An exotic atom with one τ⁻, three π⁻ and one μ⁻ around a charge 5

One τ⁻, three π⁻ and one μ⁻, with masses rounded to 17, 4/3 and 1, move in the continuum around a fixed point charge, with Coulomb forces alone: H = Σ (pᵢ²/(2mᵢ) − 5/rᵢ) + Σ 1/rᵢⱼ. The π⁻ are bosons. Bound the lowest energy E.

Final and intermediate bounds are rounded outwards (lower ones down, upper ones up). Gaps come from the printed bounds.

1. No repulsion. The 1s orbitals have exponents 85, 20/3 and 5 and energies −425/2, −50/3 and −25/2, so E ≥ −425/2 − 3·(50/3) − 25/2 = −275.

2. Pair projections. By Cauchy–Schwarz, 1/rᵢⱼ is at least 1/⟨rᵢⱼ⟩ times the projector on both being in 1s. For 1s exponents a and b, ⟨r⟩ = 3/(2a) + 3/(2b) − (3a² + 7ab + 3b²)/(2(a + b)³). With lengths in units of 1/5:
τ⁻π⁻: ⟨r⟩ = 3/34 + 3/(8/3) − (3·17² + 7·17·(4/3) + 3·(4/3)²)/(2·(55/3)³) ≤ 1.130, and 5/1.130 ≥ 4.424
τ⁻μ⁻: ⟨r⟩ = 3/34 + 3/2 − (3·17² + 7·17 + 3·1²)/(2·18³) ≤ 1.504, and 5/1.504 ≥ 3.324
π⁻π⁻: ⟨r⟩ = 35/(16·(4/3)) ≤ 1.641, and 5/1.641 ≥ 3.046
π⁻μ⁻: ⟨r⟩ = 3/(8/3) + 3/2 − (3·(4/3)² + 7·(4/3) + 3·1²)/(2·(7/3)³) ≤ 1.930, and 5/1.930 ≥ 2.590
Leaving 1s costs at least 159.37 for τ⁻, 12.5 for π⁻ and 9.37 for μ⁻. The projectors commute, so it's enough to list the extra energy by how many of each species stay in 1s:
(1, 3, 1): 3·4.424 + 3.324 + 3·3.046 + 3·2.590 = 33.504
(1, 3, 0): 9.37 + 3·4.424 + 3·3.046 = 31.78
(1, 2, 1): 12.5 + 2·4.424 + 3.324 + 3.046 + 2·2.590 = 32.898
(1, 2, 0): 12.5 + 9.37 + 2·4.424 + 3.046 = 33.764
(1, 1, 1): 2·12.5 + 4.424 + 3.324 + 2.590 = 35.338
(0, 3, 1): 159.37 + 3·3.046 + 3·2.590 = 176.278
In all other cases the excitations alone cost more than the first row. The least is at (1, 3, 0), so E ≥ −275 + 31.78 = −243.22.

3. A trial state. The orbital e^(−ar) has ⟨p²⟩ = a² and ⟨1/r⟩ = a, and repels e^(−br) by ab(a² + 3ab + b²)/(a + b)³. Use e^(−85r) for τ⁻, e^(−4.4r) for π⁻ and e^(−2r) for μ⁻.
τ⁻: 85²/34 − 5·85 = −212.5
π⁻: 4.4²/(8/3) − 5·4.4 = −14.74
μ⁻: 2²/2 − 5·2 = −8
τ⁻π⁻: ⟨1/r⟩ = 85·4.4·(85² + 3·85·4.4 + 4.4²)/89.4³ ≤ 4.380
τ⁻μ⁻: ⟨1/r⟩ = 85·2·(85² + 3·85·2 + 2²)/87³ ≤ 1.998
π⁻π⁻: ⟨1/r⟩ = 5·4.4/8 = 2.75
π⁻μ⁻: ⟨1/r⟩ = 4.4·2·(4.4² + 3·4.4·2 + 2²)/6.4³ ≤ 1.671
E ≤ −212.5 − 3·14.74 − 8 + 3·4.380 + 1.998 + 3·2.75 + 3·1.671 ≤ −236.31.

Result: −243.22 ≤ E ≤ −236.31. The gap is 17.9% of the trial energy's rise above step 1, 38.69. The trial orbitals correspond to charges of about 5.00 for τ⁻, 3.30 for π⁻ and 2.00 for μ⁻. Step 2 is limited by the escape of one μ⁻ from 1s, which saves 1.724 against (1, 3, 1).

Second case. One τ⁻, three π⁻ and one μ⁻, with masses rounded to 17, 4/3 and 1, move in the continuum around a fixed point charge, with Coulomb forces alone: H = Σ (pᵢ²/(2mᵢ) − 6/rᵢ) + Σ 1/rᵢⱼ.

1. No repulsion. The 1s orbitals have exponents 102, 8 and 6 and energies −306, −24 and −18, so E ≥ −306 − 3·24 − 18 = −396.

2. Pair projections. With lengths in units of 1/6:
τ⁻π⁻: ⟨r⟩ = 3/34 + 3/(8/3) − (3·17² + 7·17·(4/3) + 3·(4/3)²)/(2·(55/3)³) ≤ 1.130, and 6/1.130 ≥ 5.309
τ⁻μ⁻: ⟨r⟩ = 3/34 + 3/2 − (3·17² + 7·17 + 3·1²)/(2·18³) ≤ 1.504, and 6/1.504 ≥ 3.989
π⁻π⁻: ⟨r⟩ = 35/(16·(4/3)) ≤ 1.641, and 6/1.641 ≥ 3.656
π⁻μ⁻: ⟨r⟩ = 3/(8/3) + 3/2 − (3·(4/3)² + 7·(4/3) + 3·1²)/(2·(7/3)³) ≤ 1.930, and 6/1.930 ≥ 3.108
Leaving 1s costs at least 229.5 for τ⁻, 18 for π⁻ and 13.5 for μ⁻.
(1, 3, 1): 3·5.309 + 3.989 + 3·3.656 + 3·3.108 = 40.208
(1, 3, 0): 13.5 + 3·5.309 + 3·3.656 = 40.395
(1, 2, 1): 18 + 2·5.309 + 3.989 + 3.656 + 2·3.108 = 42.479
(1, 2, 0): 18 + 13.5 + 2·5.309 + 3.656 = 45.774
(1, 1, 1): 2·18 + 5.309 + 3.989 + 3.108 = 48.406
(0, 3, 1): 229.5 + 3·3.656 + 3·3.108 = 249.792
In all other cases the excitations alone cost more than the first row. The least is at (1, 3, 1), so E ≥ −396 + 40.208 ≥ −355.80.

3. A trial state. Use e^(−102r) for τ⁻, e^(−5.6r) for π⁻ and e^(−4r) for μ⁻.
τ⁻: 102²/34 − 6·102 = −306
π⁻: 5.6²/(8/3) − 6·5.6 = −21.84
μ⁻: 4²/2 − 6·4 = −16
τ⁻π⁻: ⟨1/r⟩ = 102·5.6·(102² + 3·102·5.6 + 5.6²)/107.6³ ≤ 5.571
τ⁻μ⁻: ⟨1/r⟩ = 102·4·(102² + 3·102·4 + 4²)/106³ ≤ 3.989
π⁻π⁻: ⟨1/r⟩ = 5·5.6/8 = 3.5
π⁻μ⁻: ⟨1/r⟩ = 5.6·4·(5.6² + 3·5.6·4 + 4²)/9.6³ ≤ 2.901
E ≤ −306 − 3·21.84 − 16 + 3·5.571 + 3.989 + 3·3.5 + 3·2.901 ≤ −347.61.

Result: −355.80 ≤ E ≤ −347.61. The gap is 16.9% of the trial energy's rise above step 1, 48.39. The trial orbitals correspond to charges of about 6.00 for τ⁻, 4.20 for π⁻ and 4.00 for μ⁻.

Third case. One τ⁻, three π⁻ and one μ⁻, with masses rounded to 17, 4/3 and 1, move in the continuum around a fixed point charge, with Coulomb forces alone: H = Σ (pᵢ²/(2mᵢ) − 12/rᵢ) + Σ 1/rᵢⱼ.

1. No repulsion. The 1s orbitals have exponents 204, 16 and 12 and energies −1224, −96 and −72, so E ≥ −1224 − 3·96 − 72 = −1584.

2. Pair projections. With lengths in units of 1/12:
τ⁻π⁻: ⟨r⟩ = 3/34 + 3/(8/3) − (3·17² + 7·17·(4/3) + 3·(4/3)²)/(2·(55/3)³) ≤ 1.130, and 12/1.130 ≥ 10.61
τ⁻μ⁻: ⟨r⟩ = 3/34 + 3/2 − (3·17² + 7·17 + 3·1²)/(2·18³) ≤ 1.504, and 12/1.504 ≥ 7.97
π⁻π⁻: ⟨r⟩ = 35/(16·(4/3)) ≤ 1.641, and 12/1.641 ≥ 7.31
π⁻μ⁻: ⟨r⟩ = 3/(8/3) + 3/2 − (3·(4/3)² + 7·(4/3) + 3·1²)/(2·(7/3)³) ≤ 1.930, and 12/1.930 ≥ 6.21
Leaving 1s costs at least 918 for τ⁻, 72 for π⁻ and 54 for μ⁻.
(1, 3, 1): 3·10.61 + 7.97 + 3·7.31 + 3·6.21 = 80.36
(1, 3, 0): 54 + 3·10.61 + 3·7.31 = 107.76
(1, 2, 1): 72 + 2·10.61 + 7.97 + 7.31 + 2·6.21 = 120.92
(0, 3, 1): 918 + 3·7.31 + 3·6.21 = 958.56
In all other cases the excitations alone cost more than the first row. The least is at (1, 3, 1), so E ≥ −1584 + 80.36 ≥ −1503.7.

3. A trial state. Use e^(−204r) for τ⁻, e^(−14r) for π⁻ and e^(−10r) for μ⁻.
τ⁻: 204²/34 − 12·204 = −1224
π⁻: 14²/(8/3) − 12·14 = −94.5
μ⁻: 10²/2 − 12·10 = −70
τ⁻π⁻: ⟨1/r⟩ = 204·14·(204² + 3·204·14 + 14²)/218³ ≤ 13.89
τ⁻μ⁻: ⟨1/r⟩ = 204·10·(204² + 3·204·10 + 10²)/214³ ≤ 9.96
π⁻π⁻: ⟨1/r⟩ = 5·14/8 = 8.75
π⁻μ⁻: ⟨1/r⟩ = 14·10·(14² + 3·14·10 + 10²)/24³ ≤ 7.26
E ≤ −1224 − 3·94.5 − 70 + 3·13.89 + 9.96 + 3·8.75 + 3·7.26 ≤ −1477.8.

Result: −1503.7 ≤ E ≤ −1477.8. The gap is 24.4% of the trial energy's rise above step 1, 106.2. The trial orbitals correspond to charges of about 12.0 for τ⁻, 10.5 for π⁻ and 10.0 for μ⁻.